Four electrons on a ring with a barrier

Four electrons (ħ = m = 1) move in the continuum on a ring of circumference 6, with −3 ≤ x ≤ 3, in the potential v(x) = χ[−0.5, 0.5], where χ is 1 on its interval and 0 elsewhere. They have the softened Coulomb repulsion w(r) = 1/√(r² + 0.25) along the chord r = (6/π)|sin(πΔx/6)|. E is the lowest singlet without flux. What does a flux Φ of half a quantum do?

Bounds, including those on w and one-electron levels, are rounded outwards (lower ones down, upper ones up). Gaps come from the printed numbers.

The lowest one-electron levels are:
Φ | orbital | free wavenumber | energy to first order in v | certified at least
0 | 1 | 0 | 0 + 0.167 | 0.092
0 | 2, 3 | ±(1/3)π | 0.548 + 0.167 ± 0.138 | 0.573, 0.847
0 | 4, 5 | ±(2/3)π | 2.193 + 0.167 ± 0.069 | 2.282, 2.469
½ | 1, 2 | ±(1/6)π | 0.137 + 0.167 ± 0.159 | 0.143, 0.371
½ | 3, 4 | ±(1/2)π | 1.234 + 0.167 ± 0.106 | 1.287, 1.539
Dropping w gives E ≥ 2 × 0.092 + 2 × 0.573 = 1.330, and w ≥ w(6/π) ≥ 0.506 for each of six pairs raises that to 4.366.

A preliminary trial state gives E ≤ 6.17. Bazley's inequality w ≥ P[P(w + c)⁻¹P]⁻¹P − c holds for any projection P and shift c > 0. If P keeps the orbital products with energy under the cutoff 6.17 + 6c, all others stay at or above 6.17, and a finite matrix gives the bound. Projected singly, the pairs in the orbitals (1,1,2,2), even or odd under exchange, would trade means for harmonic means:
pair | number | ⟨w⟩ | 1/⟨1/(w + 0.05)⟩ − 0.05
(1,1) even | 1 | 0.966 | 0.797
(1,2) odd | 3 | 0.908 − 0.290 ≈ 0.618 | 0.591
(1,2) even | 1 | 0.908 + 0.290 ≈ 1.198 | 1.022
(2,2) even | 1 | 0.967 | 0.765
First order is about 1.330 + 0.966 + 3 × 0.618 + 1.198 + 0.967 ≈ 6.315. The cutoff 6.47 keeps 48 singlets and gives 6.106. The best trial state's main configurations in the first eight orbitals have these uncertified weights.
orbitals | energy | in that matrix's lowest state | in the best trial state
(1,1,2,2) | 2 × 0.092 + 2 × 0.573 = 1.330 | 0.9221 | 0.9136
(1,2,2,3) | 0.092 + 2 × 0.573 + 0.847 = 2.085 | 0.0314 | 0.0309
(1,1,3,3) | 2 × 0.092 + 2 × 0.847 = 1.878 | 0.0136 | 0.0175
(1,2,3,4) | 0.092 + 0.573 + 0.847 + 2.282 = 3.794 | 0.0104 | 0.0128
(2,2,3,3) | 2 × 0.573 + 2 × 0.847 = 2.840 | 0.0121 | 0.0116
(1,1,2,4) | 2 × 0.092 + 0.573 + 2.282 = 3.039 | 0.0047 | 0.0053
(1,1,4,4) | 2 × 0.092 + 2 × 2.282 = 4.748 | 0.0012 | 0.0014
all others | – | 0.0045 | 0.0069

Rayleigh–Ritz gives upper bounds, and gaps are relative to w's effect, 4.83.
c | cutoff | states | lower | upper | gap | time
0.05 | 6.47 | 48 | 6.106 | 6.169 | 1.3% | 40 ms
0.7 | 10.37 | 118 | 6.144 | 6.162 | 0.37% | 50 ms
1.5 | 15.17 | 287 | 6.1553 | 6.1586 | 0.068% | 0.11 s
3 | 24.17 | 754 | 6.15761 | 6.15821 | 0.012% | 0.35 s
At the fixed cutoff 15.17, c = 0.075 gives 6.1515, c = 0.75 gives 6.1540, c = 1.5 gives 6.1553 and c = 1.65 gives only the omitted states' 15.17 − 6 × 1.65 = 5.27. Altogether 6.15761 ≤ E ≤ 6.15821.

The same method encloses the other states.
state | bound without w | main orbitals and weight | lower | upper | minus E
lowest triplet at Φ = 0 | 1.604 | (1,1,2,3), 96% | 6.25190 | 6.25244 | [0.09369, 0.09483]
lowest quintet at Φ = 0 | 3.794 | (1,2,3,4), over 99% | 8.005982 | 8.006041 | [1.847772, 1.848431]
lowest singlet at Φ = ½ | 1.028 | (1,1,2,2), 95% | 5.79624 | 5.79680 | [−0.36197, −0.36081]
lowest triplet at Φ = ½ | 1.944 | (1,1,2,3), 95% | 6.61656 | 6.61714 | [0.45835, 0.45953]
lowest quintet at Φ = ½ | 3.340 | (1,2,3,4), over 99% | 7.556095 | 7.556152 | [1.397885, 1.398542]
The flux lowers the ground state by between 0.36081 and 0.36197. The ground state is a singlet at both fluxes.

Other repulsions give:
w | ground state at Φ = 0 | at Φ = ½ | shift
0.1/√(r² + 0.25) | singlet [1.82831, 1.82836] | singlet [1.51838, 1.51843] | [−0.30998, −0.30988]
0.25/√(r² + 0.25) | singlet [2.56634, 2.56650] | singlet [2.24493, 2.24508] | [−0.32157, −0.32126]
0.5/√(r² + 0.25) | singlet [3.77996, 3.78040] | singlet [3.44247, 3.44286] | [−0.33793, −0.33710]
1.5/√(r² + 0.25) | singlet [8.4809, 8.4830] | singlet [8.1039, 8.1057] | [−0.3791, −0.3752]